Moment bounds for two spin-1 ions joined by a ligand at 120°

The cluster has six orbitals and eight electrons, with model parameters in eV:
- ions A and B: orbitals d₁ and d₂ at ε = −2.4; U = 4, J = 0.8
- ligand L: orbitals x and y at ε = −6; U = 4, J = 1.2
Each atom has Σ εᵢnᵢ + U Σ nᵢ↑nᵢ↓, plus Kanamori's (U − 5J/2)nᵢnⱼ − 2J Sᵢ·Sⱼ + J(c†ᵢ↑c†ᵢ↓cⱼ↓cⱼ↑ + h.c.) for each pair of its orbitals. The hopping −t Σσ (c†ᵢσ cⱼσ + h.c.) has t = 0.69 for A(d₁)–L(x); t = −0.69 for B(d₁)–L(x); t = 0.4 for A(d₁)–L(y) and B(d₁)–L(y).

E(S) is this finite model's lowest energy with total spin S, measured from −18.4 eV, the rounded minimum without hopping. Do high-degree operators on single atoms or bilinears between atoms give the better lower bound?

Bounds are rounded outwards (lower ones down, upper ones up). Gaps and percentages come from the printed numbers, and those marked ≤ are rounded up.

Writing n(s) for n electrons with spin s, the interacting atoms have these lowest energies at and near their fillings:
- A and B: 1(1/2) at −2.4; 2(0) at −1.6; 2(1) at −3.2; 3(1/2) at 0.8
- L: 2(0) at −9.2; 2(1) at −11.6; 3(1/2) at −12; 4(0) at −12

Without hopping, a lowest state has 2(1) on A, 4(0) on L and 2(1) on B, at −3.2 − 12 − 3.2. With it, numerical eigenvectors give E(0) ≤ −0.30824, E(1) ≤ −0.30665 and E(2) ≤ −0.30345. For certified lower bounds we minimize ⟨H⟩ over symmetric moments that make ⟨X†Y⟩ positive semidefinite for X and Y in one list for the whole cluster, in a state annihilated by Σnᵢ − 8, by the total Sᶻ − S and S⁺, and by operators that lead to an impossible sector. The list always has 1, c, c† and the bilinears within each atom.

One route adds the bilinears between atoms, which gives the D, Q and G conditions. The other makes each interacting atom's density matrix positive, and adds the spin-½ parts of its cubic operators c†cc and quintic ones c†c†ccc, with adjoints, in which just one orbital, a hopping one, appears an odd number of times. For example, with A's orbitals numbered in order, the commutator of c₁↑ with that atom's energy is −2.4c₁↑ + 4n₁↓c₁↑ + 1.6n₂↑c₁↑ + 2.4n₂↓c₁↑ − 0.8S⁻₂c₁↓ + 0.8c†₁↓c₂↓c₂↑. Spin dressing adds Sᶻc↑ + S⁻c↓, with an ion's spin and another atom's hopping electron.

constraints | moments for each S | seconds | E(0) ≥ | E(1) ≥ | E(2) ≥ | gap/|E(0)|
atomic density matrices | 87, 173, 173 | 0.3 | −0.459 | −0.3969 | −0.30382 | 49%
those + cubic | 207, 413, 413 | 1.1 | −0.3169 | −0.3145 | −0.30346 | 2.8%
those + cubic + quintic | 487, 973, 973 | 5.8 | −0.3163 | −0.3139 | −0.30346 | 2.6%
DQG | 153, 354, 354 | 0.5 | −0.30855 | −0.30666 | −0.30346 | 0.10%
DQG + atomic density matrices | 163, 371, 371 | 0.9 | −0.30854 | −0.30666 | −0.30346 | 0.097%
both routes | 523, 1091, 1091 | 10 | −0.30832 | −0.30666 | −0.30346 | 0.026%
both + spin dressing | 636, 1343, 1343 | 18 | −0.30827 | −0.30666 | −0.30346 | ≤0.01%

For the singlet, which hopping takes down to −0.308 eV, DQG ends within 0.31 meV, while the atomic route leaves 8.06 meV. The trial states put the triplet 1.59 meV above the singlet, and the table proves at least 1.58 meV. These are some uncertified optimal moments for S = 0, each rounded on its own, where a hop is Σσ (c†c + h.c.).

mean of | first row | with cubic | DQG | last row | trial state, symmetrized
electrons in A(d₁) | 1.000 | 1.013 | 1.036 | 1.036 | 1.036
electrons in A(d₂) | 1.053 | 1.026 | 1.000 | 1.000 | 1.000
electrons in L(x) | 1.895 | 1.941 | 1.945 | 1.945 | 1.945
electrons in L(y) | 1.998 | 1.981 | 1.984 | 1.984 | 1.984
electrons in B(d₁) | 1.000 | 1.013 | 1.036 | 1.036 | 1.036
electrons in B(d₂) | 1.054 | 1.026 | 1.000 | 1.000 | 1.000
spin squared on A | 1.933 | 1.950 | 1.954 | 1.955 | 1.955
spin squared on B | 1.933 | 1.950 | 1.954 | 1.955 | 1.955
hop A(d₁)–L(x) | 0.630 | 0.348 | 0.335 | 0.334 | 0.333
hop A(d₁)–L(y) | 0.021 | 0.188 | 0.171 | 0.173 | 0.173
hop L(x)–B(d₁) | −0.630 | −0.348 | −0.335 | −0.334 | −0.333
hop L(y)–B(d₁) | 0.021 | 0.188 | 0.171 | 0.173 | 0.173
spin product of A and B | −1.893 | −1.921 | −1.928 | −1.928 | −1.928

Scaling every hopping changes the comparison as follows, leaving out S = 2 (within 1 meV throughout).

S | factor | E(S) ≤ | with cubic | gap | DQG | gap
0 | 0.25 | −0.019836 | −0.019875 | 0.20% | −0.019839 | ≤0.02%
0 | 0.5 | −0.078860 | −0.07946 | 0.76% | −0.078881 | 0.027%
0 | 2 | −1.1436 | −1.2398 | 8.4% | −1.1473 | 0.32%
0 | 4 | −3.7925 | −4.385 | 16% | −3.8242 | 0.84%
1 | 0.25 | −0.019829 | −0.019866 | 0.19% | −0.019830 | ≤0.01%
1 | 0.5 | −0.078749 | −0.07931 | 0.71% | −0.078750 | ≤0.01%
1 | 2 | −1.12633 | −1.2108 | 7.5% | −1.12637 | ≤0.01%
1 | 4 | −3.7781 | −4.257 | 13% | −3.7918 | 0.36%